Exactly solvable pieces for the spin-1 Heisenberg model on a modulated body-centred cubic lattice, J = (−1, 1/3, −2/3, 1/3)

Spins 1 sit on an infinite body-centred cubic lattice with a periodic pattern of couplings. Its 3D cell has two sites (A1, A2), and A2(−1,0,−1) is A2 shifted by (−1,0,−1) cells. Each cell's eight bonds form four symmetry classes:
class 1, J₁ = −1: A1–A2, A1–A2(−1,0,−1) (making chains)
class 2, J₂ = 1/3: A1–A2(−1,1,0), A1–A2(0,1,−1) (making chains)
class 3, J₃ = −2/3: A1–A2(−1,0,0), A1–A2(0,0,−1) (making chains)
class 4, J₄ = 1/3: A1–A2(0,1,0), A1–A2(−1,1,−1) (making chains)
H = Σ J Sᵢ·Sⱼ counts each bond once, with ħ = 1. Bound the ground-state energy per site, e.

Decimal bounds are rounded outwards (lower ones down, upper ones up). Gaps and percentages come from the printed numbers.

Let cₖ be the mean of ⟨S·S⟩ over class k. The classes have 1, 1, 1 and 1 bonds per site, so e = −c₁ + (1/3)c₂ − (2/3)c₃ + (1/3)c₄. An operator inequality on a small piece, averaged over its symmetry copies, constrains c₁, c₂, c₃ and c₄ in any state. Minimizing e under such constraints gives a lower bound. A piece's sites are numbered as listed, and a sum of spins shares its letter with its quantum number.

Single bonds allow −2 ≤ c₁, c₂, c₃, c₄ ≤ 1, so e ≥ −3, with the optimum c = (1, −2, 1, −2).

Stars.
(a) On the four-arm star {A1, A2(0,1,0), A2(−1,1,0), A2(0,1,−1), A2(−1,1,−1)}, K = S₂+S₃+S₄+S₅ and T = S₁+K give S₁·K = (1/2)T(T+1) − (1/2)K(K+1) − 1, with minimum −5 at (K, T) = (4, 3) (next −4 at (3, 2), then −3 at (2, 1)). Its bonds 1–3, 1–4 (class 2) and 1–2, 1–5 (class 4) give 2c₂ + 2c₄ ≥ −5, which the last optimum's −8 violates.
By c₁ ≤ 1, c₃ ≤ 1 and (a), e = (−c₁) + (2/3)(−c₃) + (1/6)(2c₂ + 2c₄) ≥ −1 − 2/3 − 5/6 = −5/2, now at c = (1, −1, 1, −3/2).

Complete multipartite pieces.
(b) On the square {A1, A1(1,0,0), A2(0,1,0), A2(0,1,−1)} (opposite corners first), K = S₁+S₂, L = S₃+S₄ and T = K+L give K·L = (1/2)T(T+1) − (1/2)L(L+1) − (1/2)K(K+1), with minimum −6 at (K, L, T) = (2, 2, 0) (next −5 at (2, 2, 1)). Its bonds 1–4, 2–3 (class 2) and 1–3, 2–4 (class 4) give 2c₂ + 2c₄ ≥ −6, which the last optimum's −5 satisfies.
They gain nothing, as c = (1, −1, 1, −3/2) still satisfies all 9 inequalities kept for these pieces. The others aren't listed here.

Trial states give upper bounds.
Put the whole cell up, reversing with each step along the second axis. Then 0 of 2, 2 of 2, 0 of 2 and 2 of 2 bonds are antiparallel, so c = (1, −1, 1, −1) and e ≤ −7/3 < −2.3333.
On each antiparallel bond, with i up and j down, now apply exp(−2iθ SˣᵢSʸⱼ), and write s = sin θ, u = cos θ. These gates commute, and a partner of spin S shortens a site's mean spin by u^(2S). Summing 2S over a site's partners gives m = 8. With g = uᵐ⁻¹, a gated bond's ⟨S·S⟩ is multiplied by gᵢgⱼ + s(gᵢ + gⱼ), and any other's by u^(2S) for each partner that its ends don't share:
  c₁ = u¹⁶
  c₂ = −u¹⁴ − 2su⁷
  c₃ = u¹⁶
  c₄ = −u¹⁴ − 2su⁷
At s = 0.04, c ≈ (0.9873, −1.0684, 0.9873, −1.0684) and e ≤ −2.3577.

Each row keeps the pieces above it, except in the last column. Gaps run from the exact fractions above to the −2.3577 of the gated state, relative to its magnitude.
pieces added | inequalities kept for these pieces (the strongest for each left side) | e ≥ | gap | e ≥ from these and single bonds
single bonds | 8 | −3.0000 | 27% | −3.0000
stars | 39 | −2.5000 | 6.0% | −2.5000
complete multipartite pieces | 9 | −2.5000 | 6.0% | −2.6667
The last column also rests on:
  for complete multipartite pieces, e = (−c₁) + (2/3)(−c₃) + (1/6)(2c₂ + 2c₄) ≥ −1 − 2/3 − 1 = −8/3
Of the inequalities kept in all rows together, 46 aren't printed above, as no bound in the table needs them.

So −2.5000 ≤ e ≤ −2.3577. The gated state leaves slack 0.0127 in c₁ ≤ 1, 0.0127 in c₃ ≤ 1 and 0.7264 in (a). Multiplied by 1, 2/3 and 1/6, that is 9%, 6% and 85% of the gap of 0.1423. With e ≤ −2.3577, the inequalities above force c₁ ≥ 0.857; c₂ ≤ −0.073; c₃ ≥ 0.786; c₄ ≤ −0.073.

Varying J₂ alone also uses:
  2c₄ ≥ −3, from equal weights on the two-arm star {A1, A2(0,1,0), A2(−1,1,−1)}
  2c₂ ≥ −3, from equal weights on the two-arm star {A1, A2(−1,1,0), A2(0,1,−1)}
The bound is then a broken line:
J₂ | optimal c | e ≥
0 to 1/3 | (1, −1, 1, −3/2) | −13/6 − J₂
1/3 to 2 | (1, −3/2, 1, −1) | −2 − (3/2)J₂